The best shape of cluster for the extended Hubbard model on the edge-centred cubic lattice at n = 1

Spin-½ electrons move on an infinite three-dimensional lattice with sites A, B, C and D in each cell. Each cell's bonds, with the far end's cell offset in brackets, are A–B, A–C, A–D, B–A(1,0,0), C–A(0,1,0), D–A(0,0,1). Coordination numbers are 6 for A, and 2 for B, C and D.

  H = Σ_bonds [−t T_ij + V q_i q_j] + Σ_sites (U/2) q_i²,

with T_ij = Σ_σ (c†_iσ c_jσ + h.c.) and q_i = n_i − 1. Here t = 1, V = 1 and U = 10. There is n = 1 electron per site, and e is the ground-state energy per site.

Which of these clusters of seven sites gives the highest lower bound on e? Sites are named by position, so B100 is site B of cell (1,0,0).
  (a) A000 B000 C000 D000 A001 B001 A101
  (b) A000 B000 C000 D000 A001 B001 A100
  (c) A000 B000 C000 A010 B010 A100 A110
  (d) A000 B000 C000 A010 B010 A100 C100
  (e) A011 B011 A101 C101 D110 A111 D111
  (f) A001 B001 C001 D010 A011 B011 D011
  (g) A000 B000 C000 D000 A001 B001 C001
  (h) A011 B011 C101 D110 A111 C111 D111
  (i) B011 C101 D110 A111 B111 C111 D111

Bounds are rounded outwards (lower ones down, upper ones up). Gaps come from the printed numbers.

Averaging a ground state over the lattice's symmetries keeps its energy and gives equivalent terms equal means. The equivalent sites are B ~ C ~ D. So if a cluster operator h has the same total coefficient, for each type of term, as one cell of H, then 4e = ⟨h⟩, which is at least the lowest level λ of h over all sectors of particle number and Sᶻ. Particle–hole symmetry makes a chemical potential unnecessary. A cluster's means refer to the lowest state of h, or to a mixture if there are several. A cell has six bonds, so with the sites numbered as listed, equal weights are:
cluster | bonds | shape | weight of a bond | of a site (A, B)
(a) | 12 13 14 45 56 67 | tree | 1 | 1/3, 3/4
(b) | 12 13 14 27 45 56 | tree | 1 | 1/3, 3/4
(c) | 12 13 26 34 45 57 | path | 1 | 1/4, 1
(d) | 12 13 26 34 45 67 | path | 1 | 1/3, 3/4
(e) | 12 26 34 46 56 67 | tree | 1 | 1/3, 3/4
(f) | 12 13 35 45 56 57 | tree | 1 | 1/2, 3/5
(g) | 12 13 14 45 56 57 | tree | 1 | 1/2, 3/5
(h) | 12 25 35 45 56 57 | tree | 1 | 1/2, 3/5
(i) | 14 24 34 45 46 47 | star | 1 | 1, 1/2

Upper bounds come from trial states. Uncorrelated sites, filled at random so as to minimize just the on-site terms, have energy 0. A Hartree–Fock state (local spins up to 0.48, a net spin of 0.25 per site) gives e ≤ −0.3195. Separate rods holding 5/6 of the bonds, in matrix-product states of bond dimension 120, give e ≤ −0.3058. A gap is the distance from a lower bound to −0.3195, relative to the energy 0.3195 gained over the uncorrelated sites.

N lists the particle numbers in one optimal mixture, with uncertified probabilities.
cluster | equal weights | optimized weights | gap | N | seconds
(a) | −0.8017 | −0.6297 | 97% | 6 (0.05), 7 (0.90), 8 (0.05) | 1
(b) | −0.8121 | −0.6040 | 89% | 6 (0.02), 7 (0.96), 8 (0.02) | 2
(c) | −0.7479 | −0.6809 | 113% | 6 (0.017), 7 (0.965), 8 (0.018) | 1
(d) | −0.8242 | −0.6855 | 115% | 7 | 1
(e) | −0.7927 | −0.5257 | 65% | 6 (0.097), 7 (0.806), 8 (0.097) | 1
(f) | −0.7232 | −0.5535 | 73% | 5 (0.01), 6 (0.01), 7 (0.96), 8 (0.01), 9 (0.01) | 1
(g) | −0.7288 | −0.6081 | 90% | 7 | 1
(h) | −0.6975 | −0.4905 | 54% | 6 (0.06), 7 (0.88), 8 (0.06) | 1
(i) | −0.4963 | −0.4963 | 55% | 7 | 0.5

Cluster (h) is best after optimization, while with equal weights (i) is best. Reweighting helps (e) most, by 0.2670.

The weights of (d) round to
  h = −3.17(T_12 + T_13)/2 − 2.11(T_26 + T_34)/2 − 0.72(T_45 + T_67)/2 + 3.12 q_1² + 1.88(q_4² + q_6²)/2 + 14.91(q_2² + q_3²)/2 + 0.09(q_5² + q_7²)/2 + 3.37(q_1 q_2 + q_1 q_3)/2 + 4.33(q_2 q_6 + q_3 q_4)/2 − 1.7(q_4 q_5 + q_6 q_7)/2.
With 0, 1, 2, … electrons the lowest levels are about 26.00, 13.72, 2.38, −1.67, −2.43, −2.60, −2.727, −2.742, −2.727, −2.60, −2.43, −1.67, 2.38, 13.72, 26.00. The proved minimum gives e ≥ −2.7417/4 ≥ −0.6855.

For (h), h is the sum over rows of the coefficient times the average of the operators.
operators | equal share | mean at equal shares (uncertified) | optimized coefficient, rounded
T_ij, total −6:
  T_12 | 1/6 | 1.28 | −0.53
  T_25 | 1/6 | 0.50 | −1.93
  T_35, T_45, T_56, T_57 | 2/3 | 0.73 | −3.54
q_i² on A, total 5:
  q_1² | 1/2 | 0.13 | −0.05
  q_5² | 1/2 | 0.26 | 5.05
q_i² on B, C and D, total 15:
  q_2² | 1/5 | 0.16 | 11.08
  q_3², q_4², q_6², q_7² | 4/5 | 0.07 | 3.92
q_i q_j, total 6:
  q_1 q_2 | 1/6 | −0.12 | 5.21
  q_2 q_5 | 1/6 | −0.04 | 1.02
  q_3 q_5, q_4 q_5, q_5 q_6, q_5 q_7 | 2/3 | −0.06 | −0.23
The levels are about 26.00, 8.35, 2.22, 0.66, −0.23, −1.10, −1.963, −1.961, −1.963, −1.10, −0.23, 0.66, 2.22, 8.35, 26.00. The proved minimum gives e ≥ −1.9633/4 ≥ −0.4909. A separate certificate, not shown, has less rounded coefficients, and its own minimum over all particle numbers gives −0.4905. Equal weights let ⟨T_12⟩ exceed ⟨T_25⟩ by 0.78, and the optimum brings both to about 0.62.

The gap 0.1710 of (h) splits among the terms of H by the difference of their uncertified means:
term | coefficient per site | mean in the bound | in the best trial state | part of the gap
T_ij | −1.5 | 0.616 | 0.409 | 0.311
q_i² on A | 1.25 | 0.182 | 0.127 | −0.069
q_i² on B, C and D | 3.75 | 0.069 | 0.044 | −0.094
q_i q_j | 1.5 | −0.036 | −0.021 | 0.023

Two shapes can share H, each adding its own λ. Pairing (h) with (i) gives −0.4770, and pairing it with (a), (b), (c), (d), (e), (f) or (g) gains nothing at this precision.

Result: −0.4770 ≤ e ≤ −0.3195, a gap of 49%. The lower bound comes from pairing (h) with (i), by a separate certificate that is not shown.

With U and V tripled, the optimized bounds become (a) −0.2142, (b) −0.2069, (c) −0.2466, (d) −0.2468, (e) −0.1768, (f) −0.1846, (g) −0.2096, (h) −0.1616 and (i) −0.1788, so the lead is unchanged.